A band-filling lower bound for the infinite-U Hubbard model on the hexagonal close-packed lattice at n = 5/6

Spin-½ electrons move on an infinite three-dimensional lattice with sites A and B in each cell, and the operators c are projected so that no site is doubly occupied. Each cell's bonds, with the far end's cell offset in brackets, are of two types:
  α: A–B, B–A(1,0,0), B–A(0,1,0), B–A(0,0,1), B–A(1,0,1), B–A(0,1,1)
  β: A–A(1,0,0), B–B(1,0,0), A–A(0,1,0), B–B(0,1,0), A–A(1,−1,0), B–B(1,−1,0)
Each site has twelve bonds.

  H = −Σ_bonds t T_ij,

with T_ij = Σ_σ (c†_iσ c_jσ + h.c.) and n_i = n_i↑ + n_i↓. Here t = −1. There are n = 5/6 electrons per site, or 5/3 per cell, and e is the ground-state energy per site. How well does Pauli's principle for the projected operators bound e?

Bounds are rounded outwards (lower ones down, upper ones up), and a tiny safety margin can shift even round values. Gaps and percentages come from the printed numbers.

All sites are equivalent, so a ground state averaged over lattice symmetries and spin rotations has ⟨n_iσ⟩ = 5/12. The projected operators obey {c_iσ, c†_jσ} = δ_ij (1 − n_i,−σ), so a level ε of the hopping matrix holds at most 7/12 of an electron of each spin. For any μ,
  e ≥ (5/6)μ + 2 avg f(ε), with f = min(0, τ) and τ = (7/12)(ε − μ),
where avg is the mean over the levels.

At wave vector k the levels solve ε² − (4 cos k₁ + 4 cos k₂ + 4 cos(k₁ − k₂))ε − 6 cos k₃ + 2 cos 2k₁ + 4 cos(k₁ + k₂) − 2 cos(k₁ + k₃) − 2 cos(k₁ − k₃) + 2 cos 2k₂ − 2 cos(k₂ + k₃) − 2 cos(k₂ − k₃) + 4 cos(2k₁ − k₂) − 2 cos(k₁ − k₂ + k₃) − 2 cos(k₁ − k₂ − k₃) + 4 cos(k₁ − 2k₂) + 2 cos(2k₁ − 2k₂) = 0. Let w sum the products of t over the walks of j steps from A to each site. By j:
    1: −1 on B(−1,0,−1), A(−1,0,0), B(−1,0,0), A(−1,1,0), B(0,−1,−1), A(0,−1,0), B(0,−1,0), B(0,0,−1), B, A(0,1,0), A(1,−1,0), A(1,0,0). Σw² = 12.
    2: 12 on A; 4 on 18 sites; 3 on A(0,0,−1), A(0,0,1); 2 on 18 sites; 1 on 18 sites. Σw² = 540.
    3: −48 on A; −45 on 12 sites; −24 on 6 sites; −18 on 20 sites; −15 on 12 sites; −12 on 6 sites; −9 on 12 sites; −6 on 18 sites; −5 on 6 sites; −3 on 36 sites; −2 on 6 sites; −1 on 18 sites. Σw² = 42240.
    4: 540 on A; 360 on 12 sites; 288 on 6 sites; 240 on A(0,0,−1), A(0,0,1); 204 on 18 sites; 158 on 12 sites; 148 on 6 sites; 96 on 12 sites; 80 on 12 sites; 72 on 6 sites; 64 on 6 sites; 58 on 12 sites; 52 on 24 sites; 48 on 6 sites; 32 on 12 sites; 24 on 12 sites; 18 on 24 sites; 16 on 12 sites; 15 on A(0,0,−2), A(0,0,2); 12 on 24 sites; 8 on 18 sites; 6 on 18 sites; 4 on 36 sites; 2 on 12 sites; 1 on 18 sites. Σw² = 4038300.
The moment M_j = avg ε^j is (−1)^j w at the start, and M_2j = Σw². These and longer walks give M_1 = 0, M_2 = 12, M_3 = 48, M_4 = 540, M_5 = 4320, M_6 = 42240, M_7 = 403200 and M_8 = 4038300.

A site's |t| add up to 12, so x = ε/12 lies in [−1, 1], and any polynomial p(x) ≤ f there gives a bound. It suffices that p ≤ 0 and p ≤ τ, which exact root isolation confirms. The mean of x^j is M_j/12^j.
  μ = 1.7: τ = (7/12)ε − 119/120, p = −5.438x² + 5.041x − 1.169, and 17/12 + 2(−1.169 − 5.438 × 1/12) gives e ≥ −1.8277.
  μ = 1.3: τ = (7/12)ε − 91/120, p = 3.665x⁴ − 1.024x³ − 6.613x² + 4.903x − 0.932, and 13/12 + 2(−0.932 − 6.613 × 1/12 − 1.024 × 1/36 + 3.665 × 5/192) gives e ≥ −1.7489.
  μ = 1.7: τ = (7/12)ε − 119/120, p = −35.412x⁶ + 40.145x⁵ + 10.278x⁴ − 15.382x³ − 6.48x² + 6.204x − 1.023, and 17/12 + 2(−1.023 − 6.48 × 1/12 − 15.382 × 1/36 + 10.278 × 5/192 + 40.145 × 5/288 − 35.412 × 55/3888) gives e ≥ −1.6366.
For the last, with each entry rounded from its exact value:
ε | τ | f | p
−12 | −7.992 | −7.992 | −63.604
−9 | −6.242 | −6.242 | −15.409
−6 | −4.492 | −4.492 | −4.988
−3 | −2.742 | −2.742 | −2.746
0 | −0.992 | −0.992 | −1.023
3 | 0.758 | 0 | −0.047
6 | 2.508 | 0 | −0.120
9 | 4.258 | 0 | −0.028
12 | 6.008 | 0 | −1.670

Upper bounds come from trial states. Uncorrelated sites, filled at random, have energy 0. A Fermi sea with one fixed spin direction on each site (a net spin of 0.42 per site) gives e ≤ −1.0559. Separate rods holding 5/9 of the bonds, in matrix-product states of bond dimension 50, give e ≤ −0.7893. A gap is the distance from a lower bound to −1.0559, relative to the energy 1.0559 gained over the uncorrelated sites.

Higher degrees use longer walks:
highest degree allowed | μ | lower bound | gap | seconds
2 | 1.7 | −1.8277 | 73% | 0.1
4 | 1.3 | −1.7489 | 66% | 0.1
6 | 1.7 | −1.6366 | 55% | 0.1
8 | 1.31 | −1.6040 | 52% | 0.1
12 | 1.36 | −1.5775 | 49% | 0.2
16 | 1.21 | −1.5589 | 48% | 0.2
24 | 1.21 | −1.5464 | 46% | 0.7

Without the projection, the degree-24 bound on the free band is −2.4491, a gap of 132%. The table's last row closes 65% of that.

Anderson's bound instead spreads one cell of H − μN over equivalent terms of an operator h on the sites B000 A010 B010 A100 B100 A110, numbered from 1, and takes its lowest level over all particle numbers. Sites are named by position, so B100 is site B of cell (1,0,0). The best weights, at μ = 6.67, round to
  h = 6(T_12 + T_14 + T_23 + T_36 + T_45 + T_56)/6 + 6(T_13 + T_15 + T_24 + T_26 + T_35 + T_46)/6 − 13.34(n_1 + n_2 + n_3 + n_4 + n_5 + n_6)/6.
With 0, 1, 2, … electrons the lowest levels are about 0.00, −4.22, −8.45, −11.18, −14.02, −15.117, −13.34. The proved minimum gives e ≥ [−15.1167 + 6.67 × 5/3]/2 ≥ −2.0001.
Below, n varies, and new upper bounds are from mean-field states.
n | no projection | degree 24 | cluster | upper bound
1/8 | −0.4928 | −0.4913 | −0.7501 | −0.4667
1/4 | −0.9488 | −0.9396 | −1.5001 | −0.8500
1/2 | −1.7291 | −1.6004 | −2.2808 | −1.3067
3/4 | −2.3051 | −1.7250 | −2.2808 | −1.2603
5/6 | −2.4491 | −1.5464 | −2.0001 | −1.0559
7/8 | −2.5121 | −1.3731 | −1.5001 | −0.8935
The cluster never beats the degree-24 bound here.

Result: −1.5464 ≤ e ≤ −1.0559, a gap of 46%. The lower bound comes from band filling at degree 24, by a separate certificate that is not shown.